Lattice gas on the stacked kagome lattice, with V₁, V₁′, V₂, V₃ and V₄

The infinite stacked kagome lattice consists of the integer points (x, y, z) with x and y not both even, with metric R² = x² + xy + y² + z². Each site has an occupation n = 0 or 1, and H = Σ V nᵢnⱼ, counting each pair once, with couplings labelled by symmetry class.

class | R² | example | pairs per site
1 | 1 | (1,0,0) to (0,1,0), Δz = 0 | 2
1′ | 1 | (1,0,0) to (1,0,1), Δz = ±1 | 1
2 | 2 | (0,1,0) to (1,0,1) | 4
3 | 3 | (−1,0,0) to (0,1,0) | 2
4 | 4 | (−1,0,0) to (0,1,1), Δz = ±1 | 4

Bound the least energy per site E₀ at each density θ from 0 to 1/2, for (V₁, V₁′, V₂, V₃, V₄) = (5, 5, 1, −1, 1), (12, 11, −8, 3, 6) and (20, 5, 4, 13, 11).

With spatial averages θ = ⟨n⟩ and P = ⟨nᵢnⱼ⟩, the energy per site is E = 2V₁P₁ + V₁′P₁′ + 4V₂P₂ + 2V₃P₃ + 4V₄P₄. An inequality that holds in every state of a small cluster can be averaged over all the cluster's symmetry images. That makes it a linear constraint on these moments in any configuration, periodic or not. Below, a, b, c, … are the values on a cluster's sites, in order, and brackets give the classes of their pairs. Coexisting domains of two structures attain the chord between their points (θ, E). Kanamori's method proves a chord to be E₀ by writing E minus the chord as a sum of nonnegative terms.

For (5, 5, 1, −1, 1), E = 10P₁ + 5P₁′ + 4P₂ − 2P₃ + 4P₄. A search of periodic cells suggests these structures, with moments (θ, P₁, P₁′, P₂, P₃, P₄):
I: the empty lattice; (0, 0, 0, 0, 0, 0); E = 0
II: particles only where 2x − 2y + 3z ≡ 0 mod 6 (18-site cell, space group P6/mmm); (1/6, 0, 0, 0, 1/6, 0); E = −1/3
III: particles only where x − y + z ≡ 0 mod 3 (9-site cell, space group R-3m); (1/3, 0, 0, 1/6, 1/3, 0); E = 0
IV: particles only where 2x − 2y + 3z ≡ 0, 1, 2 mod 6 (18-site cell, space group P6/mmm); (1/2, 1/6, 0, 1/3, 1/2, 0); E = 2

On the right triangle a (0,−1,0), b (1,0,0), c (1,0,1) [bc in class 1′; ab in 3; ac in 4], the integer N = a−b+c has ⟨N⟩ = θ and ⟨N²⟩ = 3θ − 2P₁′ − 2P₃ + 2P₄, so N(N−1) ≥ 0 gives L₁ = θ − P₁′ − P₃ + P₄ ≥ 0.
Chord I–II is exact, as E + 2θ = 2L₁ + 10P₁ + 7P₁′ + 4P₂ + 2P₄ ≥ 0.
On the 6-site cluster a (1,0,0), b (0,1,0), c (1,1,0), d (1,0,1), e (0,1,1), f (1,1,1) [ab, ac, bc, de, df, ef in 1; ad, be, cf in 1′; ae, af, bd, bf, cd, ce in 2], N = a+b+c+d+e+f has ⟨N⟩ = 6θ and ⟨N²⟩ = 6θ + 12P₁ + 6P₁′ + 12P₂, so (N−1)(N−2) ≥ 0 gives L₂ = 1 − 6θ + 6P₁ + 3P₁′ + 6P₂ ≥ 0.
Chord II–III is exact, as E − (2θ − 2/3) = 2L₁ + (2/3)L₂ + 6P₁ + 5P₁′ + 2P₄ ≥ 0.
On (1,0,0), (0,1,0), (1,1,0) [all pairs in class 1], (a+b+c−1)(a+b+c−2) ≥ 0 gives L₃ = 1 − 3θ + 3P₁ ≥ 0.
On the square a (1,0,0), b (0,1,0), c (1,0,1), d (0,1,1) [ab, cd in 1; ac, bd in 1′; ad, bc in 2], N = a+b+c+d has ⟨N⟩ = 4θ and ⟨N²⟩ = 4θ + 4P₁ + 4P₁′ + 4P₂, so (N−1)(N−2) ≥ 0 gives L₄ = 1 − 4θ + 2P₁ + 2P₁′ + 2P₂ ≥ 0.
Chord III–IV is exact, as E − (12θ − 4) = 2L₁ + 2L₃ + 2L₄ + 3P₁′ + 2P₄ ≥ 0.

So at chemical potential μ the ground state has θ = 1/6 for −2 < μ < 2 and θ = 1/3 for 2 < μ < 12. A linear program at fixed θ also bounds E₀, starting from the range that the one-site moment leaves each term alone (Fréchet's inequalities). The table gives its bound at the θ of II, III and IV as larger clusters are admitted, and the worst gap there, relative to the 13/4 by which IV beats a random arrangement with the same θ, which has E = 21/4.

θ | 1/6 | 1/3 | 1/2 | gap
each term alone (Fréchet) | −1/3 | −2/3 | −1 | 92%
plus L on ≤ 3 sites | −1/3 | −2/3 | 2/3 | 41%
plus L on ≤ 4 sites | −1/3 | 0 | 2 | 0
plus L on ≤ 6 sites | −1/3 | 0 | 2 | 0

For (12, 11, −8, 3, 6), E = 24P₁ + 11P₁′ − 32P₂ + 6P₃ + 24P₄. The candidates are:
I: θ = 0, E = 0
V: particles only at (0,1,0), (1,1,1), with periods (2,0,0), (0,0,2), (−2,4,0) (12-site cell, space group Pmna); (1/6, 0, 0, 1/12, 0, 0); E = −8/3
VI: particles only where 2x + y + 2z ≡ 1 mod 4 (6-site cell, space group Imma); (1/3, 0, 0, 1/6, 1/6, 0); E = −13/3
IV: θ = 1/2, E = −11/3

On (1,0,0), (0,1,0), (1,1,1) [ab in 1; ac, bc in 2], (a+b−c)(a+b−c−1) ≥ 0 gives L₅ = θ + P₁ − 2P₂ ≥ 0.
Chord I–V is exact, as E + 16θ = 16L₅ + 8P₁ + 11P₁′ + 6P₃ + 24P₄ ≥ 0.
On a (1,−1,0), b (−1,0,0), c (0,1,0), d (1,−1,1), e (−1,0,1), f (0,1,1) [ad, be, cf in 1′; ab, ac, bc, de, df, ef in 3; ae, af, bd, bf, cd, ce in 4], N = a+b+c+d+e+f has ⟨N⟩ = 6θ and ⟨N²⟩ = 6θ + 6P₁′ + 12P₃ + 12P₄, so (N−1)(N−2) ≥ 0 gives L₆ = 1 − 6θ + 3P₁′ + 6P₃ + 6P₄ ≥ 0.
Chord V–VI is exact, as E − (−10θ − 1) = 16L₅ + L₆ + 8P₁ + 8P₁′ + 18P₄ ≥ 0.
On the tetrahedron a (1,0,0), b (−1,1,0), c (0,−1,1), d (1,0,1) [ad in 1′; ab, cd in 3; ac, bc, bd in 4], N = a+b+c+d has ⟨N⟩ = 4θ and ⟨N²⟩ = 4θ + 2P₁′ + 4P₃ + 6P₄, so (N−1)(N−2) ≥ 0 gives L₇ = 1 − 4θ + P₁′ + 2P₃ + 3P₄ ≥ 0.
Chord VI–IV is exact, as E − (4θ − 17/3) = (8/3)L₃ + 16L₅ + 3L₇ + 8P₁′ + 15P₄ ≥ 0.
So θ = 1/6 for −16 < μ < −10 and θ = 1/3 for −10 < μ < 4. At θ = 1/2 the linear program's bound, with Fréchet's inequalities always kept, drops from −11/3 to −9 without L₅ and −14/3 without L₇. No other single L matters there.

For (20, 5, 4, 13, 11), E = 40P₁ + 5P₁′ + 16P₂ + 26P₃ + 44P₄. The candidates are:
I: θ = 0, E = 0
VII: particles only at (0,1,0), with periods (2,0,0), (0,2,0), (0,0,2) (6-site cell, space group Cmmm); (1/6, 0, 0, 0, 0, 0); E = 0
VIII: particles only where x + y ≡ 0 mod 2 (3-site cell, space group Cmmm); (1/3, 0, 1/3, 0, 0, 0); E = 5/3
IX: particles only at (0,1,0), (1,1,0), (0,1,1), with periods (2,0,0), (0,2,0), (0,0,2) (6-site cell, space group P2/m); (1/2, 1/6, 1/3, 1/6, 1/6, 1/6); E = 68/3

Chord I–VII is exact, as E = 40P₁ + 5P₁′ + 16P₂ + 26P₃ + 44P₄ ≥ 0.
Chord VII–VIII is exact, as E − (10θ − 5/3) = (5/3)L₂ + 30P₁ + 6P₂ + 26P₃ + 44P₄ ≥ 0.
On (−1,0,0), (0,1,0), (1,−1,1) [ab in 3; ac, bc in 4], (a+b+c−1)(a+b+c−2) ≥ 0 gives L₈ = 1 − 3θ + P₃ + 2P₄ ≥ 0.
On (1,−1,0), (−1,0,0), (0,1,0) [all pairs in class 3], (a+b+c−1)(a+b+c−2) ≥ 0 gives L₉ = 1 − 3θ + 3P₃ ≥ 0.
On (−1,1,0), (0,1,0), (1,0,1) [ab in 1; bc in 2; ac in 4], (a+b+c−1)(a+b+c−2) ≥ 0 gives L₁₀ = 1 − 3θ + P₁ + P₂ + P₄ ≥ 0.
On the sites of L₆, N = a+b+c+d+e+f has ⟨N⟩ = 6θ and ⟨N²⟩ = 6θ + 6P₁′ + 12P₃ + 12P₄, so (N−2)(N−3) ≥ 0 gives L₁₁ = 1 − 4θ + P₁′ + 2P₃ + 2P₄ ≥ 0.
Chord VIII–IX is exact, as E − (126θ − 121/3) = 8L₃ + 9L₈ + (7/3)L₉ + 16L₁₀ + 5L₁₁ ≥ 0.
So θ = 1/6 for 0 < μ < 10 and θ = 1/3 for 10 < μ < 126.

The searches whose results were kept took 0.04 s, with candidate clusters and inequalities already listed.